Critical couplings of the finite-range well 1 − ln r, from Birman–Schwinger traces

In the continuum in three dimensions, H = −∇² − g v(r) (ħ = 1, mass ½), with v(r) = 1 − ln r for r < 1 and v = 0 beyond. Bound states with ℓ = 0 appear at couplings g₁ < g₂ < …. Bound the first two from the sums Tₙ = Σⱼ gⱼ⁻ⁿ, then repeat for ℓ = 1 and for ℓ = 2.

Bounds are rounded outwards (lower ones down, upper ones up). Percentages come from the printed numbers.

At zero energy the radial function is f, with f″ + 2f′/r = −g v f and f(0) = 1. It joins 1/r at r = 1 when the Jost function D(g) = f(1) + f′(1) vanishes. In f = Σ(−g)ⁿfₙ, with f₀ = 1, the step from v fₙ to fₙ₊₁ turns r^p into r^(p+2)/((p + 2)(p + 3)). Logarithms follow by differentiating in p. With D = Σ(−g)ⁿdₙ, so that dₙ₊₁ = ∫₀¹ r v fₙ dr:

v f₀ = 1 − ln(r)
f₁ = 11r²/36 − r² ln(r)/6
d₁ = 1/2 + 1/4 = 3/4 = 0.75
v f₁ = 11r²/36 − 17r² ln(r)/36 + r² ln²(r)/6
f₂ = 32r⁴/1125 − 7r⁴ ln(r)/225 + r⁴ ln²(r)/120
d₂ = 11/144 + 17/576 + 1/192 = 1/9 ≈ 0.1111111
d₃ = 13217/1944000, d₄ ≈ 0.0002256662, d₅ ≈ 4.690415×10⁻⁶

Decimals are shown rounded, and later steps use unrounded values. D is the determinant Π(1 − g/gⱼ) of a positive kernel, so T₁ = d₁, T₂ = d₁T₁ − 2d₂, and so on by Newton's identities:

T₂ = 9/16 − 2/9 = 49/144 ≈ 0.3402778
T₃ = 49/192 − 1/12 + 13217/648000 = 7787/40500 ≈ 0.1922716
T₄ = 7787/54000 − 49/1296 + 13217/2592000 − 4494109/4978713600 ≈ 0.1105915
T₅ ≈ 0.06374786

Positivity means Tₙ^(−1/n) < g₁ < Tₙ₋₁/Tₙ. By Bonferroni's inequalities, the first zero of D cut off at order n is a lower bound for odd n and an upper one for even n. A validated node count gives 1.73424923 < g₁ < 1.73424924, and brackets give each printed bound's relative error, from the middle of that interval.

n | Tₙ^(−1/n) | Tₙ₋₁/Tₙ | zero at order n
1 | 1.33 (23%) | none | 1.33 (23%)
2 | 1.714 (1.2%) | 2.21 (27%) | 1.829 (5.5%)
3 | 1.7325 (0.10%) | 1.770 (2.1%) | 1.7296 (0.27%)
4 | 1.73408 (0.0098%) | 1.7386 (0.25%) | 1.73442 (0.0098%)
5 | 1.734230 (0.0011%) | 1.73483 (0.033%) | 1.7342450 (0.00024%)

Four traces also define a 2×2 Ritz problem, (T₁ − gT₂)(T₃ − gT₄) = (T₂ − gT₃)², or g² − 26.40322g + 42.82706 = 0. Its roots G₁ ≈ 1.73621 and G₂ ≈ 24.667 give g₁ ≤ 1.7363, 2.1 times closer than T₃/T₄, and g₂ ≤ 24.7. Taking G₂⁻⁴ ≈ 2.70×10⁻⁶ out of T₄ raises that trace's bound from 1.734081 to g₁ ≥ 1.734092, which removes 6.5% of its error. Taking G₁⁻² ≈ 0.33174 out of T₂ gives g₂ ≥ 10.8, which is 13% below the node count's g₂ ≈ 12.429.

For ℓ = 1, the divisor is (p + 2)(p + 5) and D = f(1) + f′(1)/3:
v f₀ = 1 − ln(r)
f₁ = 17r²/100 − r² ln(r)/10
d₁ = 1/6 + 1/12 = 1/4 = 0.25
v f₁ = 17r²/100 − 27r² ln(r)/100 + r² ln²(r)/10
f₂ = 1469r⁴/137200 − 61r⁴ ln(r)/4900 + r⁴ ln²(r)/280
d₂ = 17/1200 + 9/1600 + 1/960 = 1/48 ≈ 0.02083333
v f₂ = 1469r⁴/137200 − 3177r⁴ ln(r)/137200 + 157r⁴ ln²(r)/9800 − r⁴ ln³(r)/280
f₃ = 32101r⁶/90016920 − 30851r⁶ ln(r)/50009400 + 1117r⁶ ln²(r)/3175200 − r⁶ ln³(r)/15120
d₃ = 1469/2469600 + 353/1646400 + 157/3175200 + 1/181440 = 7/8100 ≈ 0.0008641975
d₄ = 60913/2844979200
T₂ = 1/16 − 1/24 = 1/48 ≈ 0.02083333
T₃ = 1/192 − 1/192 + 7/2700 = 7/2700 ≈ 0.002592593
T₄ = 7/10800 − 1/2304 + 7/32400 − 60913/711244800 = 27227/79027200 ≈ 0.0003445269
Then g² − 70.42052g + 469.4506 = 0, so 7.340 ≤ g₁ ≤ 7.456 and, from T₂, 18.7 ≤ g₂ ≤ 63.0.

For ℓ = 2, the divisor is (p + 2)(p + 7) and D = f(1) + f′(1)/5:
v f₀ = 1 − ln(r)
f₁ = 23r²/196 − r² ln(r)/14
d₁ = 1/10 + 1/20 = 3/20 = 0.15
v f₁ = 23r²/196 − 37r² ln(r)/196 + r² ln²(r)/14
f₂ = 227r⁴/40824 − 53r⁴ ln(r)/7938 + r⁴ ln²(r)/504
d₂ = 23/3920 + 37/15680 + 1/2240 = 17/1960 ≈ 0.008673469
d₃ = 27901/102876480, d₄ ≈ 5.341208×10⁻⁶
T₂ = 9/400 − 17/980 = 101/19600 ≈ 0.005153061
T₃ = 303/392000 − 51/39200 + 27901/34292160 = 15301/53581500 ≈ 0.0002855650
T₄ ≈ 0.00004283475 − 0.00004469492 + 0.00004068131 − 0.00002136483 ≈ 0.00001745631
Then g² − 136.4388g + 1936.783 = 0, so 15.47 ≤ g₁ ≤ 16.10 and, from T₃, 27.9 ≤ g₂ ≤ 120.4.

In these two cases node counts give g₁ ≈ 7.3567 and 15.584, and g₂ ≈ 24.102 and 38.444, so g₂/g₁ goes from 7.17 to 3.28 and 2.47. Bargmann's 1/T₁ now falls short of g₁ by 46% and 57%, and T₂^(−1/2) by 5.8% and 11%. These intervals don't order the second ℓ = 0 level and the first ℓ = 2 level, which the node count puts at g ≈ 12.429 and 15.584.